Stretching zero-point energy of singlet CF₂

Consider the 2 bonds of singlet CF₂, leaving out all other motion: 1 and 2 are C–F (1.304 Å, a = 2.4 Å⁻¹). With Δrᵢ a bond's extension and aᵢ its Morse parameter, let xᵢ = aᵢΔrᵢ ∈ ℝ, pᵢ = −i∂/∂xᵢ and yᵢ = 1 − exp(−xᵢ). Wilson's kinetic matrix and B3LYP/def2-TZVPP force constants, rounded and without couplings under 0.4%, give symmetric matrices g and f. In cm⁻¹, H = p·gp + y·fy, with

p·gp = 13.2(p₁² + p₂²) − 4.1p₁p₂,
y·fy = 27000(y₁² + y₂²) + 13000y₁y₂.

Bound its lowest eigenvalue E. All claims are about this model, not about experiment.

Bounds, including any figure marked "at least" or "at most", are rounded outwards (lower ones down, upper ones up); within lower bounds, ε and d·η/2 are rounded up, and the bonds' energies down, while the full N is shrunk slightly. The percentages below come from the printed numbers.

Uncoupled, each bond would be a Morse oscillator with energy √(gᵢᵢfᵢᵢ) − gᵢᵢ/4, in all 2·593.692 = 1187.384. Since |2gᵢⱼpᵢpⱼ| ≤ ε(gᵢᵢpᵢ² + gⱼⱼpⱼ²) for ε = |gᵢⱼ|/√(gᵢᵢgⱼⱼ), and likewise for f, paying for the cross terms leaves the shares (0.844, 0.844) of the gᵢᵢ and (0.759, 0.759) of the fᵢᵢ. So E ≥ 2·475.03 = 950.06, and with one quantum in bond 1 the next level is at least 1883.41.

Completing a square with any vector field F(x) gives p·gp ≥ div F − F·g⁻¹F. Take F = N(y − η) for a matrix N with diagonal d, so that div F = Σdᵢ(1 − yᵢ), and put η = f⁻¹d/2. What remains is a quadratic form, and

E ≥ tr N − d·η/2 whenever f − Nᵀg⁻¹N ⪰ 0.

For N = diag(559.1, 559.1) that matrix has the pivots 2730, 4.22, and E ≥ 1118.2 − 4.67. The choice N = √(gf) makes the matrix vanish. Its trace is half the sum of the harmonic frequencies 1118.3, 1222.3, which before their rounding is at least 1170.29. It has d = (585.15, 585.15) and η = (0.00873, 0.00873), whose unrounded values give d·η/2 ≤ 5.12. A rounded version that passes the test exactly is N = [585.14, 26.02; 26.02, 585.14], which gives 1165.16.

From above, take the product of exp(−bᵢ(1 − mᵢ)xᵢ + bᵢyᵢ), with b = (45.23, 45.23) and means ⟨y⟩ = m = (0.00891, 0.00891). Its energy is 591.72 (kinetic) + 591.63 (variances) + 5.32 (m·fm). Ritz's method multiplies it by polynomials in y. Each distance below is to the best opposite bound, 1165.2879 or 1165.2958, relative to the anharmonic correction 5.12.

method | bound | distance | time
N diagonal | ≥ 1113.53 | 1010% | 20 ms
N full (4 entries) | ≥ 1165.17 | 2.5% | 2 ms
degree 0 (1 function) | ≤ 1188.7 | 457% | 10 ms
degree 2 (6 functions) | ≤ 1165.95 | 13% | 10 ms
degree 4 (15 functions) | ≤ 1165.320 | 0.63% | 10 ms
degree 6 (28 functions) | ≤ 1165.2958 | 0.15% | 20 ms

Temple's inequality, with the variance 5.598 at degree 6 and the next level's bound 1883.41, gives E ≥ 1165.2879. That beats the full N. So 1165.2879 ≤ E ≤ 1165.2958 for singlet CF₂, and the uncoupled value is too high by at least 22.

Relative to the diagonal, bonds 1 and 2 are coupled by −0.155 in g and 0.241 in f, and their y's have correlation −0.197 in the Ritz state. Ignoring it costs at most 52 from below (N diagonal) and at most 24 from above (a product).

Gaps and ratios use the printed bounds unless stated. Intermediate decimals and uncertified values are each rounded from full precision. The final lower bound is from Temple's inequality. The rounded N that is printed proves less.